Barta's bound for the Heisenberg model on a 16-site fragment of the simple cubic lattice

For 16 spins 1/2, H = Σ Sᵢ·Sⱼ over 24 bonds: 1–2, 1–10, 2–3, 2–11, 3–12, 4–5, 4–7, 5–6, 5–8, 6–9, 7–8, 7–10, 8–9, 8–11, 8–13, 9–12, 10–11, 10–14, 11–12, 11–15, 12–16, 13–15, 14–15, 15–16. Bound the lowest energy E with total Sᶻ = 1, and the step from E to the lowest energy with Sᶻ = 2.

Bounds are rounded outwards (lower ones down, upper ones up) unless marked “about”. Errors and the step's range come from the printed bounds.

Rotating the sublattice {2,4,6,8,10,12,15} by π about z (Marshall) makes every exchange element −1/2, so E ≥ min Hψ/ψ for any ψ > 0 on the 11,440 configurations with 7 spins down. By Lieb–Mattis the ground state has spin (9 − 7)/2 = 1, so E is its energy. If a counts antiparallel bonds, ψ = 1 has Hψ/ψ = 6 − a. As a is at most 24 and averages 24×2×7×9/(16×15) = 63/5, −18 ≤ E ≤ −6.600.

Take ψ = tᵃ with t = 1.24. Exchanging an antiparallel bond's spins adds −½t^(the change in a) to the diagonal energy. The worst configuration at each a:
a | configurations | down spins of the worst | Hψ/ψ
24 | 1 | {2,4,6,8,10,12,15} | −6 − ½(6t⁻³ + 7t⁻⁴ + 3t⁻⁵ + 4t⁻⁶ + 3t⁻⁷ + t⁻⁸) ≥ −10.538
21 | 6 | {2,6,7,8,10,12,15} | −4.5 − ½(t³ + t⁻¹ + 3t⁻² + 4t⁻³ + 6t⁻⁴ + 2t⁻⁵ + 2t⁻⁶ + 2t⁻⁷) ≥ −9.989
20 | 31 | {2,5,7,9,10,12,15} | −4 − ½(2 + 2t⁻¹ + 6t⁻² + 6t⁻³ + 3t⁻⁴ + t⁻⁵) ≥ −10.137
19 | 47 | {2,4,6,10,12,13,15} | −3.5 − ½(t⁵ + 4t⁻¹ + 2t⁻² + 5t⁻³ + 5t⁻⁴ + 2t⁻⁵) ≥ −9.939
18 | 112 | {3,4,6,8,10,11,15} | −3 − ½(t³ + t² + 3 + 2t⁻¹ + 4t⁻² + 5t⁻³ + 2t⁻⁴) ≥ −10.064
17 | 321 | {2,4,6,8,10,11,15} | −2.5 − ½(t⁷ + t + 1 + 2t⁻¹ + 5t⁻² + 5t⁻³ + 2t⁻⁴) ≥ −10.041
16 | 608 | {2,4,6,10,11,12,15} | −2 − ½(t⁸ + 1 + 8t⁻¹ + 6t⁻²) ≥ −10.472
15 | 1058 | {4,6,10,11,12,13,15} | −1.5 − ½(2t⁴ + t³ + 4 + 6t⁻¹ + 2t⁻²) ≥ −9.888
14 | 1624 | {2,4,6,10,11,13,15} | −1 − ½(t⁵ + t⁴ + t³ + t² + 2t + 1 + 5t⁻¹ + 2t⁻²) ≥ −9.777
13 | 2012 | {2,5,8,9,11,14,15} | −0.5 − ½(t⁴ + 2t³ + 2t² + 5t + 1 + 2t⁻¹) ≥ −9.533
12 | 1983 | {5,8…12,14} | −½(t⁴ + 2t³ + 5t² + 3t + t⁻¹) ≥ −9.196
11 | 1657 | {2,7…12} | 0.5 − ½(t⁷ + t⁴ + 3t³ + 2t² + 2 + 2t⁻¹) ≥ −9.140
10 | 1107 | {7…13} | 1 − ½(t⁶ + t⁴ + 3t³ + 5t²) ≥ −8.704
9 | 555 | {1,4,5,6,14,15,16} | 1.5 − ½(t⁶ + t⁵ + t⁴ + 2t³ + 2t² + t + 1) ≥ −7.530
8 | 225 | {1…6,14} | 2 − ½(2t⁶ + t⁴ + 2t³ + 2t² + 1) ≥ −6.762
7 | 74 | {4,5,6,13,14,15,16} | 2.5 − ½(t⁷ + 3t⁴ + 3t³) ≥ −6.161
6 | 18 | {1,2,3,4,7,10,14} | 3 − ½(t⁶ + t⁵ + 3t⁴ + t³) ≥ −4.784
4 | 1 | {4…9,13} | 4 − ½(t⁸ + 2t⁵ + t⁴) ≥ −2.909
So E ≥ −10.538. Raising t worsens the row a = 16, and lowering it a = 24. Numerically, those values of a hold 9.7% and 17% of the true state's weight.

For comparison, H is the sum of the stars of 2, 3, 4 and 5 bonds around {2,4,6,8,10,12,15}, with the minima −(2 + 2)/4, −(3 + 2)/4, −(4 + 2)/4 and −(5 + 2)/4, so E ≥ −2×1 − 1.25 − 3×1.5 − 1.75 = −9.5.

The eigenvector certifies −8.77983 ≤ E ≤ −8.77982. Barta's and Rayleigh's bounds, each optimized, with parameters counted after symmetry and errors relative to that upper end:
  tᵃ (1 parameter): −10.501 (20%) and −8.291 (5.6%)
  a factor per bond and site (25 parameters, 0.3 s): −9.479 (8.0%) and −8.541 (2.7%)
  + pairs at distance 2 (50 parameters, 2 s): −9.292 (5.8%) and −8.645 (1.5%)
  + all pairs (69 parameters, 2 s): −9.176 (4.5%) and −8.686 (1.1%)
Rayleigh's best t is about 1.367, and at its unrounded value Barta's bound is about −13.2.

With 6 spins down, such functions give [−8.502, −7.99]. So by them alone the step lies between −8.502 + 8.686 = 0.184 and −7.99 + 9.176 = 1.186. That sector's eigenvector certifies [−8.06308, −8.06307], and the two eigenvectors narrow the difference to [0.71674, 0.71676].